Weighted Anderson clusters for a spin-(2, ½, ½, ½) Heisenberg strip with four sites and one hexagon per cell

Each cell n ∈ ℤ has spins aₙ, bₙ, cₙ and dₙ of lengths 2, ½, ½ and ½ (ħ = 1), and

H = Σₙ [aₙ·bₙ + aₙ·cₙ + dₙ·aₙ₊₁ + bₙ·bₙ₊₁ + cₙ·dₙ].

Bound the ground-state energy per cell, e, by sharing each coupling among its copies in a finite cluster, equally and then optimally.

Gaps and percentage ranges come from the printed, rounded bounds, and the ranges are rounded outwards (lower ends down, upper ends up).

If the translates of K add up to H, then e is at least K's lowest level. All bounds are verified and rounded outwards. On the consecutive sites a₁, b₁, c₁, d₁, a₂, b₂ (written a₁…b₂), equal shares give

K = (1/2) (a₁·b₁ + a₂·b₂) + a₁·c₁ + d₁·a₂ + b₁·b₂ + c₁·d₁.

The lowest sectors of K begin at −4.920 for total spin 0 (6 multiplets), −4.832 for 1 (14), −4.627 for 2 (16) and −3.955 for 3 (15). So e ≥ −4.920.

On a₁…c₂, equal shares give

K = (1/2) (a₁·b₁ + a₂·b₂ + a₁·c₁ + a₂·c₂) + d₁·a₂ + b₁·b₂ + c₁·d₁.

The lowest sectors of K begin at −4.886 for total spin ½ (20 multiplets), −4.713 for 3/2 (30), −4.170 for 5/2 (31) and −3.177 for 7/2 (26). So e ≥ −4.886.

The lowest multiplet has ⟨a₁·b₁⟩ = −1.379 and ⟨a₂·b₂⟩ = −1.365; ⟨a₁·c₁⟩ = −1.44 and ⟨a₂·c₂⟩ = −1.49. To first order, moving part of a positive coupling to a copy with a higher mean raises the level. Optimizing and rounding gives

K = 0.4 a₁·b₁ + 0.6 a₂·b₂ + 0.8 a₁·c₁ + 0.2 a₂·c₂ + d₁·a₂ + b₁·b₂ + c₁·d₁.

The lowest sectors of K begin at −4.8743 for total spin ½, −4.704 for 3/2, −4.281 for 5/2 and −3.576 for 7/2. So e ≥ −4.875. This cluster's −4.874 in the table below uses the shares before rounding.

Matrix-product states of bond dimension χ give e ≤ −4.482 (χ = 2), −4.694 (χ = 4), −4.734 (χ = 8), −4.743 (χ = 16) and −4.745 (χ = 32 to 48). For 9 of the 14 clusters tried, picked by their results, the table has the lower bound with equal shares, that level's total spin, and the bound with optimized shares. A gap is the distance to −4.745 as a fraction of |e| ≈ 4.745.

cluster | spins | states | equal shares | total spin | gap | optimized | gap | time
a₁…b₂ | 6 | 400 | −4.920 | 0 | 3.7% | −4.920 | 3.7% | 0.02 s
a₁…c₂ | 7 | 800 | −4.886 | ½ | 3.0% | −4.874 | 2.7% | 0.08 s
a₁…d₂ | 8 | 1600 | −4.901 | 0 | 3.3% | −4.874 | 2.7% | 0.1 s
b₁…a₃ | 8 | 1600 | −4.902 | 0 | 3.3% | −4.875 | 2.7% | 0.08 s
c₁…b₃ | 8 | 1600 | −4.901 | 0 | 3.3% | −4.874 | 2.7% | 0.1 s
d₁…c₃ | 8 | 1600 | −4.925 | 0 | 3.8% | −4.874 | 2.7% | 0.1 s
b₁…b₃ | 9 | 3200 | −4.870 | ½ | 2.6% | −4.816 | 1.5% | 0.2 s
a₁…b₃ | 10 | 16000 | −4.806 | 3/2 | 1.3% | −4.787 | 0.89% | 0.5 s
b₁…d₃ | 11 | 12800 | −4.837 | ½ | 1.9% | −4.800 | 1.2% | 0.6 s

So −4.787 ≤ e ≤ −4.745. The lower bound comes from the row a₁…b₃, whose shares are listed below. On b₁…b₃ optimizing gains 0.054. With the rest kept equal, reweighting aₙ·bₙ alone recovers 53% of the unrounded gain; dₙ·aₙ₊₁ alone, 37%; bₙ·bₙ₊₁ alone, 21%; cₙ·dₙ alone, 43% (separate gains need not add up).

On a₁…b₃, the rounded shares below, listed from left to right, prove e ≥ −4.787. At the optimum, some state of the lowest level gives all copies of a term one mean. The means are uncertified.

term | copies' means at equal shares | new shares | common mean at the optimum | trial state
aₙ·bₙ | −1.43, −1.34, −1.43 | 0.12, 0.76, 0.12 | −1.417 | −1.431
aₙ·cₙ | −1.47, −1.46 | 0.29, 0.71 | −1.461 | −1.460
dₙ·aₙ₊₁ | −1.46, −1.47 | 0.71, 0.29 | −1.461 | −1.460
bₙ·bₙ₊₁ | −0.26, −0.26 | 0.5, 0.5 | −0.236 | −0.195
cₙ·dₙ | −0.21, −0.21 | 0.5, 0.5 | −0.211 | −0.199

The classical energy is −3.5, so fluctuations deepen it by 35.5 to 36.8%. Linear spin-wave theory gives −4.6325, above [−4.787, −4.745].

With coupling J on cₙ·dₙ, the cluster a₁…c₂ has these rounded best shares. The upper bounds use χ ≤ 16.

J | equal-share bound | shares of aₙ·bₙ | aₙ·cₙ | e ≥ | e ≤
0.25 | −4.733 | 0.4, 0.6 | 0.6, 0.4 | −4.732 | −4.631
0.5 | −4.774 | 0.5, 0.5 | 0.75, 0.25 | −4.772 | −4.660
1.5 | −5.037 | 0.4, 0.6 | 0.9, 0.1 | −5.008 | −4.858
2 | −5.223 | 0.4, 0.6 | 0.9, 0.1 | −5.169 | −5.006